A two-dimensional donor in a disc with a magnetic field and a flux line: local-energy bounds

In effective atomic units, H = ½(−i∇ + A)² − 1/r acts in the 2D continuum region r < 8, with ψ = 0 at r = 8. The vector potential A_φ = 0.05r + 0.5/r describes a uniform field B = 0.1 and a line of 0.5 flux quanta at the centre. States go as e^(imφ). The wave function is regular at r = 0. Bound E, the lowest level with m = 1, from both sides. Levels are counted within that sector.

Bounds, including intermediate ones, are rounded outwards (lower ones down, upper ones up). Gaps and shortfalls come from the printed numbers.

Here ½(m/r + A_φ)² = 1.125/r² + 0.075 + 0.00125r², so the kinetic energy has angular momentum 3/2. The terms 0.075 + 0.00125r² are at least 0.075. Removing the wall at r = 8 lowers every level, to the Coulomb level n = 3/2 + 1/2 = 2, so E ≥ −1²/(2·2²) + 0.075 = −0.05000. A share 0.89 of the kinetic energy holds −1/r above its level n = 2, −0.125/0.89. The other 0.11 sees the empty cavity, whose lowest level exceeds 0.1577, so E ≥ 0.11·0.1577 − 0.125/0.89 + 0.075 ≥ −0.04811. The tangent 1/r ≤ (35/32)/r² + 8/35 turns the empty cavity's Bessel order 3/2 into 1/4. That function's first positive zero exceeds 2.78, so E ≥ 2.78²/128 − 8/35 + 0.075 ≥ −0.09320.

Put r = 8x and write the radial function as r^(3/2) f(x). On 0 < x < 1,
  Hf = [−25x f″ − 100f′ − (400 − 240x − 256x³)f]/(3200x).
The boundary condition is f(1) = 0. If f > 0 inside, E lies between the extremes of the local energy e = Hf/f (Barta). For e to stay finite, f needs f′(0) = −4f(0) (the cusp) and f″(1) = −4f′(1).

For f = a₀ + a₁x + a₂x² + a₃x³ that means 4a₀ + a₁ = 0, a₀ + a₁ + a₂ + a₃ = 0 and 2a₁ + 5a₂ + 9a₃ = 0, so f = 4 − 16x + 19x² − 7x³ = (1 − x)(4 − 12x + 7x²). It has a zero between 0 and 1/2, since f(1/2) = −1/8, and gives no bound.

Degree 6 allows:
  f = (1 − x)(17 − 51x + 73x² − 61x³ + 29x⁴ − 6x⁵) = 17 − 68x + 124x² − 134x³ + 90x⁴ − 35x⁵ + 6x⁶,
  f′ = −68 + 248x − 402x² + 360x³ − 175x⁴ + 36x⁵,
  f″ = 248 − 804x + 1080x² − 700x³ + 180x⁴,
  3200x·Hf = 280x − 5620x² + 24712x³ − 50568x⁴ + 59244x⁵ − 45104x⁶ + 24480x⁷ − 8960x⁸ + 1536x⁹,
  e = (70 − 1335x + 4843x² − 7799x³ + 7012x⁴ − 4264x⁵ + 1856x⁶ − 384x⁷)/(13600 − 40800x + 58400x² − 48800x³ + 23200x⁴ − 4800x⁵).
Expand both polynomials in x^j(1 − x)^(7 − j):
j | numerator | denominator | ratio
0 | 70 | 13600 | 0.0051
1 | −845 | 54400 | −0.0155
2 | −1697 | 99200 | −0.0171
3 | −1159 | 107200 | −0.0108
4 | −4 | 72000 | −0.0001
5 | −147 | 29600 | −0.0050
6 | −137 | 7200 | −0.0190
7 | −1 | 800 | −0.0013
The denominators are positive, so f has no other zero and e is a weighted mean of the ratios. Rows 6 and 0, rounded outwards, prove −0.0191 ≤ E ≤ 0.0052. Subdivision sharpens that to −0.0113 ≤ E ≤ 0.0052, with e least near x = 0.39.

Degree 9 does better:
  f = (1 − x)(102 − 306x + 457x² − 462x³ + 371x⁴ − 246x⁵ + 124x⁶ − 40x⁷ + 6x⁸) = 102 − 408x + 763x² − 919x³ + 833x⁴ − 617x⁵ + 370x⁶ − 164x⁷ + 46x⁸ − 6x⁹,
  f′ = −408 + 1526x − 2757x² + 3332x³ − 3085x⁴ + 2220x⁵ − 1148x⁶ + 368x⁷ − 54x⁸,
  f″ = 1526 − 5514x + 9996x² − 12340x³ + 11100x⁴ − 6888x⁵ + 2576x⁶ − 432x⁷,
  3200x·Hf = −3070x + 10430x² − 6268x³ − 41208x⁴ + 142548x⁵ − 244344x⁶ + 266448x⁷ − 199512x⁸ + 108160x⁹ − 43424x¹⁰ + 11776x¹¹ − 1536x¹²,
  e = (−1535 + 3680x + 546x² − 20058x³ + 51216x⁴ − 70956x⁵ + 62268x⁶ − 37488x⁷ + 16592x⁸ − 5120x⁹ + 768x¹⁰)/(163200 − 489600x + 731200x² − 739200x³ + 593600x⁴ − 393600x⁵ + 198400x⁶ − 64000x⁷ + 9600x⁸).
Expand both polynomials in x^j(1 − x)^(10 − j):
j | numerator | denominator | ratio
0 | −1535 | 163200 | −0.00941
1 | −11670 | 1142400 | −0.01022
2 | −35409 | 3668800 | −0.00965
3 | −67410 | 7068800 | −0.00954
4 | −87132 | 9038400 | −0.00964
5 | −77442 | 8028800 | −0.00965
6 | −46752 | 5028800 | −0.00930
7 | −20190 | 2198400 | −0.00918
8 | −6109 | 644800 | −0.00947
9 | −1080 | 115200 | −0.00938
10 | −87 | 9600 | −0.00906
Rows 1 and 10 prove −0.01022 ≤ E ≤ −0.00906. Subdivision sharpens that to −0.00979 ≤ E ≤ −0.00906, with e least near x = 0.17.

The next level in the sector is Δ ≈ 0.271 higher. Polynomials fitted to flatten e about a numerical solution's energy, checked exactly, give:
degree | lower | upper | gap/Δ | seconds
5 | −0.033 | 0.025 | 0.21 | 0.006
7 | −0.0106 | −0.0085 | 0.0077 | 0.01
9 | −0.009612 | −0.009563 | 1.8e-4 | 0.01
11 | −0.00958816 | −0.00958728 | 3.2e-6 | 0.02
14 | −0.0095877246 | −0.0095877228 | 6.6e-9 | 0.03

At E ≈ −0.009588 the eigenfunction's series begins 1 − 4x + 7.48x² − 9.06x³ + 8.43x⁴ − 6.85x⁵, and f/102 begins 1 − 4x + 7.48x² − 9.01x³ + 8.17x⁴ − 6.05x⁵. The printed f of degree 9 has ⟨r⟩ ≈ 3.690, against 3.689 for the eigenfunction (both uncertified). Its bounds are 0.0027 Δ apart, while its mean energy is only 2.1e-7 Δ above E (from unrounded values). The comparison bounds fall short of the best upper bound by 0.15 Δ (free atom), 0.14 Δ (shared kinetic energy) and 0.31 Δ (inverse-square tangent).

The sector's lowest level of H + gr² is concave in g, with slope ⟨r²⟩. Local-energy bounds put it above −0.0080548 at g = 0.0001, above −0.0111287 at g = −0.0001 and below −0.0095877 at g = 0. The two chords give 15.329 ≤ ⟨r²⟩ ≤ 15.410.